Exactly solvable pieces for the spin-2 Heisenberg model on the triangular kagome lattice, J = (1, 1/2)

Spins 2 sit on the infinite triangular kagome lattice (a kagome lattice with a small triangle set into each triangle). Its 2D cell has nine sites (A1 to A3, B1 to B6), and B5(0,−1) is B5 shifted by (0,−1) cells. Each cell's 18 bonds form two symmetry classes:
class 1, J₁ = 1: A1–B1, A1–B3, A1–B5(0,−1), A1–B6(0,−1), A2–B1, A2–B2, A2–B4, A2–B5, A3–B2, A3–B3, A3–B4(−1,0), A3–B6(−1,0) (making a connected net)
class 2, J₂ = 1/2: B1–B2, B1–B3, B2–B3, B4–B5, B4–B6, B5–B6 (making triangles)
H = Σ J Sᵢ·Sⱼ counts each bond once, with ħ = 1. Bound the ground-state energy per site, e.

Decimal bounds are rounded outwards (lower ones down, upper ones up). Gaps and percentages come from the printed numbers.

Let cₖ be the mean of ⟨S·S⟩ over class k. The classes have 4/3 and 2/3 bonds per site, so e = (4/3)c₁ + (1/3)c₂. An operator inequality on a small piece, averaged over its symmetry copies, constrains c₁ and c₂ in any state. Minimizing e under such constraints gives a lower bound. A piece's sites are numbered as listed, and a sum of spins shares its letter with its quantum number.

Single bonds allow −6 ≤ c₁, c₂ ≤ 4, so e ≥ −10, with the optimum c = (−6, −6).

Stars.
(a) On the four-arm star {A1, B1, B3, B5(0,−1), B6(0,−1)}, K = S₂+S₃+S₄+S₅ and T = S₁+K give S₁·K = (1/2)T(T+1) − (1/2)K(K+1) − 3, with minimum −18 at (K, T) = (8, 6) (next −16 at (7, 5), then −14 at (6, 4)). Its four bonds of class 1 give 4c₁ ≥ −18, which the last optimum's −24 violates.
(b) The four-arm star {B1, A1, A2, B2, B3} has the levels of (a). Its bonds 1–2, 1–3 (class 1) and 1–4, 1–5 (class 2) give 2c₁ + 2c₂ ≥ −18, which the last optimum's −24 violates.
By (a) and (b), e = (1/4)(4c₁) + (1/6)(2c₁ + 2c₂) ≥ −9/2 − 3 = −15/2, now at c = (−9/2, −9/2).

Simplices.
(c) On the triangle {A2, B1, B2}, T = S₁+S₂+S₃ gives S₁·S₂ + S₁·S₃ + S₂·S₃ = (1/2)T(T+1) − 9, with minimum −9 at T = 0 (next −8 at 1, then −6 at 2). Its bonds 1–2, 1–3 (class 1) and 2–3 (class 2) give 2c₁ + c₂ ≥ −9, which the last optimum's −27/2 violates.
By (a) and (c), e = (1/6)(4c₁) + (1/3)(2c₁ + c₂) ≥ −3 − 3 = −6, now at c = (−9/2, 0).

Complete multipartite pieces.
(d) On the square {A1, B2, B1, B3} (opposite corners first), K = S₁+S₂, L = S₃+S₄ and T = K+L give K·L = (1/2)T(T+1) − (1/2)L(L+1) − (1/2)K(K+1), with minimum −20 at (K, L, T) = (4, 4, 0) (next −19 at (4, 4, 1)). Its bonds 1–3, 1–4 (class 1) and 2–3, 2–4 (class 2) give 2c₁ + 2c₂ ≥ −20, which the last optimum's −9 satisfies.
They gain nothing, as c = (−9/2, 0) still satisfies the one inequality kept for these pieces.

Pieces with weighted inner bonds.
(e) On the bow tie {A1, B1, B3, B5(0,−1), B6(0,−1)}, K = S₂+S₃, L = S₄+S₅, M = K+L and T = S₁+M give 2S₁·M + S₄·S₅ + S₂·S₃ = T(T+1) − M(M+1) + (1/2)L(L+1) + (1/2)K(K+1) − 18, with minimum −28 at (K, L, M, T) = (3, 3, 6, 4), (3, 4, 7, 5) and (4, 4, 8, 6) (next −27 at (2, 3, 5, 3) and (2, 4, 6, 4)), up to swapping like groups of sites. Its bonds 1–2, 1–3, 1–4, 1–5 (class 1) and 2–3, 4–5 (class 2), counted with their weights, give 8c₁ + 2c₂ ≥ −28, which the last optimum's −36 violates.
By (e), e = (1/6)(8c₁ + 2c₂) ≥ −14/3, now at c = (−7/2, 0).

Trial states give upper bounds.
Put B1, B2, B3, B4, B5 and B6 down and A1, A2 and A3 up in every cell. Then 12 of 12 and 0 of 6 bonds are antiparallel, so c = (−4, 4) and e ≤ −4.
On each antiparallel bond, with i up and j down, now apply exp(−2iθ SˣᵢSʸⱼ), and write s = sin θ, u = cos θ. These gates commute, and a partner of spin S shortens a site's mean spin by u^(2S). Summing 2S over a site's partners gives m = 16 (A1, A2, A3) and 8 (B1, B2, B3, B4, B5, B6). With g = uᵐ⁻¹, a gated bond's ⟨S·S⟩ is multiplied by gᵢgⱼ + s(gᵢ + gⱼ), and any other's by u^(2S) for each partner that its ends don't share:
  c₁ = −4u²² − 4su⁷ − 4su¹⁵
  c₂ = 4u⁸
At s = 0.09, c ≈ (−4.34628, 3.87197) and e ≤ −4.5043.

Each row keeps the pieces above it, except in the last column. Gaps run from the exact fractions above to the −4.5043 of the gated state, relative to its magnitude.
pieces added | inequalities kept for these pieces (the strongest for each left side) | e ≥ | gap | e ≥ from these and single bonds
single bonds | 4 | −10.0000 | 122% | −10.0000
stars | 5 | −7.5000 | 67% | −7.5000
simplices | 2 | −6.0000 | 33% | −7.0000
complete multipartite pieces | 1 | −6.0000 | 33% | −9.3334
pieces with weighted inner bonds | 53 | −4.6667 | 3.6% | −4.6667
The last column also rests on:
  for simplices, e = (2/3)c₁ + (1/3)(2c₁ + c₂) ≥ −4 − 3 = −7
  for complete multipartite pieces, e = c₁ + (1/6)(2c₁ + 2c₂) ≥ −6 − 10/3 = −28/3
Of the inequalities kept in all rows together, 56 aren't printed above, as no bound in the table needs them.

So −4.6667 ≤ e ≤ −4.5043. With e ≤ −4.5043, the inequalities above force −4.500 ≤ c₁ ≤ −2.256; c₂ ≥ −4.488.

Varying J₂ alone also uses:
  6c₁ + 11c₂ ≥ −45, from weights 5 (3–4) and 3 (1–3, 1–4, 2–3, 2–4) on the braced square {A1, B2, B1, B3}
  12c₁ + 4c₂ ≥ −42, from weights 3 (1–2, 1–3, 1–4, 1–5) and 2 (2–3, 4–5) on the bow tie {A1, B1, B3, B5(0,−1), B6(0,−1)}
  10c₁ + 6c₂ ≥ −42, from weights 3 (1–2, 1–3, 1–4, 1–5) and 2 (2–3, 4–5) on the bow tie {B1, A1, B3, A2, B2}
The bound is then a broken line:
J₂ | optimal c | e ≥
0 to 1/2 | (−9/2, 4) | −6 + (8/3)J₂
1/2 to 2/3 | (−7/2, 0) | −14/3
2/3 to 6/5 | (−21/8, −21/8) | −7/2 − (7/4)J₂
6/5 to 2 | (−96/37, −99/37) | −128/37 − (66/37)J₂